Three spinless fermions in a box, in one dimension

Three spinless fermions (ħ = m = 1) move in the continuum between hard walls at x = ±2. They have the softened dipolar repulsion w(r) = 2/(r² + 0.5625)^(3/2). E is the lowest level, and E′ the second level.

Bounds, including those on w, one-particle levels and Onsager's cost, are rounded outwards (lower ones down, upper ones up). Gaps come from the printed numbers.

The lowest one-particle levels are:
orbital | free wavenumber | energy | certified at least
1 | (1/4)π | 0.308 | 0.308
2 | (1/2)π | 1.234 | 1.233
3 | (3/4)π | 2.776 | 2.775
4 | π | 4.935 | 4.934
5 | (5/4)π | 7.711 | 7.710
6 | (3/2)π | 11.103 | 11.103
Dropping w gives E ≥ 0.308 + 1.233 + 2.775 = 4.316, and w ≥ w(4) ≥ 0.029 for each of three pairs raises that to 4.403.

Onsager: w is positive definite, so the three particles with countercharges 0.9, 0.9 and 0.9 at −1.25, 0 and 1.25 have energy ≥ 0, self-terms included. In place of their repulsion, v gains 0.9w(|x + 1.25|) + 0.9w(|x|) + 0.9w(|x − 1.25|), at a cost of ½(3 + 0.9² + 0.9² + 0.9²)w(0) + 1.62w(1.25) + 0.81w(2.5) ≤ 14.009. The new levels give E ≥ 4.912 + 5.657 + 7.325 − 14.009 = 3.885, worse than dropping w.

A preliminary trial state gives E ≤ 6.63. Bazley's inequality w ≥ P[P(w + c)⁻¹P]⁻¹P − c holds for any projection P and shift c > 0. If P keeps the orbital products with energy under the cutoff 6.63 + 3c, all others stay at or above 6.63, and a finite matrix gives the bound. Projected singly, the pairs in the orbitals (1,2,3), even or odd under exchange, would trade means for harmonic means:
pair | number | ⟨w⟩ | 1/⟨1/(w + 0.3)⟩ − 0.3
(1,2) odd | 1 | 1.636 − 0.949 ≈ 0.687 | 0.415
(1,3) odd | 1 | 1.625 − 0.635 ≈ 0.990 | 0.631
(2,3) odd | 1 | 1.561 − 0.712 ≈ 0.849 | 0.354
First order is about 4.316 + 0.687 + 0.990 + 0.849 ≈ 6.842. The cutoff 7.53 keeps two states and gives 6.153. The best trial state's main configurations in the first eight orbitals have these uncertified weights.
orbitals | energy | in that matrix's lowest state | in the best trial state
(1,2,3) | 0.308 + 1.233 + 2.775 = 4.316 | 1.0000 | 0.9589
(1,3,4) | 0.308 + 2.775 + 4.934 = 8.017 | left out | 0.0326
(1,2,5) | 0.308 + 1.233 + 7.710 = 9.251 | left out | 0.0041
(2,3,5) | 1.233 + 2.775 + 7.710 = 11.718 | left out | 0.0018
(3,4,5) | 2.775 + 4.934 + 7.710 = 15.419 | left out | 0.0009
(1,4,5) | 0.308 + 4.934 + 7.710 = 12.952 | left out | 0.0006
(2,4,6) | 1.233 + 4.934 + 11.103 = 17.270 | left out | 0.0004
all others | – | under 0.0005 | 0.0007

Rayleigh–Ritz gives upper bounds, and gaps are relative to w's effect, 2.31.
c | cutoff | states | lower | upper | gap | time
0.3 | 7.53 | 2 | 6.15 | 6.85 | 30% | 30 ms
1 | 9.63 | 5 | 6.42 | 6.68 | 11% | 30 ms
3 | 15.63 | 13 | 6.602 | 6.642 | 1.7% | 30 ms
7 | 27.63 | 38 | 6.6247 | 6.6272 | 0.11% | 30 ms
15 | 51.63 | 119 | 6.626330 | 6.626422 | 0.0040% | 40 ms
30 | 96.63 | 346 | 6.6263909 | 6.6263927 | 7.8×10⁻⁵% | 90 ms
At the fixed cutoff 51.63, c = 0.75 gives 6.625768, c = 7.5 gives 6.626259, c = 15 gives 6.626330 and c = 16.5 gives only the omitted states' 51.63 − 3 × 16.5 = 2.13. Altogether 6.6263909 ≤ E ≤ 6.6263927.

The same method encloses the other states.
state | bound without w | main orbitals and weight | lower | upper | minus E
second level | 6.475 | (1,2,4), 94% | 9.1890855 | 9.1890885 | [2.5626928, 2.5626976]
third level | 8.017 | (1,3,4), 90% | 10.9371510 | 10.9371538 | [4.3107583, 4.3107629]

Other repulsions give:
w | E | E′ − E
0.2/(r² + 0.5625)^(3/2) | [4.56803, 4.56804] | [2.20229, 2.20231]
0.5/(r² + 0.5625)^(3/2) | [4.93411, 4.93412] | [2.26594, 2.26596]
1/(r² + 0.5625)^(3/2) | [5.52211, 5.52212] | [2.36862, 2.36864]
3/(r² + 0.5625)^(3/2) | [7.65155, 7.65156] | [2.74455, 2.74457]